Three qubits on a triangle with XX coupling, and one mode with longitudinal coupling

With Pauli matrices X, Y, Z and an untruncated oscillator a, in units of a's quantum,
H = 1.5(Z₁ + Z₂ + Z₃) + X₁X₂ + X₁X₃ + X₂X₃ + a†a + 0.6(Z₁ + Z₂ + Z₃)(a + a†).
Bound the ground energy E from below, by sums of squares and by constraints on the ground state's moments.

Bounds are rounded outwards (lower ones down, upper ones up). Gaps and percentages come from the printed numbers.

H is real and commutes with Z₁Z₂Z₃ and permutations of the qubits. A Ritz state with up to 20 quanta gives E ≤ −7.92261806, which is S ≈ 3.06 below the uncoupled level at −4.859. Dropping the square A†A with A = 0.6(Z₁ + Z₂ + Z₃) + a leaves −1.08 + 1.5(Z₁ + Z₂ + Z₃) + X₁X₂ + X₁X₃ + X₂X₃ − 0.72(Z₁Z₂ + Z₁Z₃ + Z₂Z₃), so E ≥ −8.0091, a gap of 0.028 S.

Any other squares A†A may be dropped too, if what remains acts on the qubits alone. Letting A combine a, a† and qubit operators of the same symmetry gives −7.9241, closing 98% of that gap. Further terms in A, the best pair first, with the runners-up in brackets:
(Z₁Z₂a + Z₁Z₃a + Z₂Z₃a) and (Z₁Z₂a† + Z₁Z₃a† + Z₂Z₃a†): −7.9226222, 99.995% closed (in their place, the pair with (Y₁Y₂a + Y₁Y₃a + Y₂Y₃a) would reach about −7.9235728 and that with (X₁X₂a + X₁X₃a + X₂X₃a) −7.9238946).

Allowing every A that is linear in the oscillator is the same as minimizing ⟨H⟩ over moments of degree 2 with all ⟨A†A⟩ ≥ 0, and gives −7.92261821. An eigenstate also has ⟨[H, O]⟩ = 0.
A ground state has ⟨O†[H, O]⟩ ≥ 0 as well, since O cannot lower its energy. One case limits the fourth moment:
O = a²: ⟨1.2(Z₁a†²a + Z₂a†²a + Z₃a†²a) + 2a†²a²⟩ ≤ 0.

In the table O runs over the products whose commutator fits the degree, and ⟨Oᵢ†[H, Oⱼ]⟩ is a positive matrix. A row keeps the bound from a subset of its constraints if that came out higher.
constraints | moments | lower bound | gap/S | time
degree 2: squares | 35 | −7.92261821 | 4.9e-8 | 20 ms
and [H, O] | 35 | −7.92261809* | 9.8e-9 | 20 ms
and O†[H, O] | 35 | −7.92261809* | 9.8e-9 | 90 ms
degree 4: squares alone | 83 | −7.92261821 | 4.9e-8 | 50 ms
and O†[H, O] for O = a² | 83 | −7.92261808* | 6.5e-9 | 80 ms
and [H, O] | 83 | −7.92261807* | 3.3e-9 | 70 ms
and O†[H, O] | 83 | −7.92261807* | 3.3e-9 | 1 s
*Proved, but the solver was too inaccurate to tell whether these constraints give more.
Squares of degree 4 alone gain nothing, as their quartic terms cannot cancel. The solver's residuals are bounded with the ground state's ‖aᵏψ‖ ≤ 1.8ᵏ, which follows from taking those powers for O. Maximizing ⟨H⟩ under the last row's constraints gives E ≤ −7.922582 with no trial state.

With ⟨H⟩ held below the Ritz bound, the sixth row encloses these moments of the equal mixture of ground states:
moment | first row's optimum (uncertified) | proved
⟨Z₁⟩ | −0.985 | [−0.9850, −0.9849]
⟨X₁X₂⟩ | −0.113 | [−0.1133, −0.1132]
⟨Z₁a⟩ | −1.748 | [−1.7484, −1.7483]
⟨a²⟩ | 3.147 | [3.1469, 3.1470]
⟨a†a⟩ | 3.143 | [3.1433, 3.1434]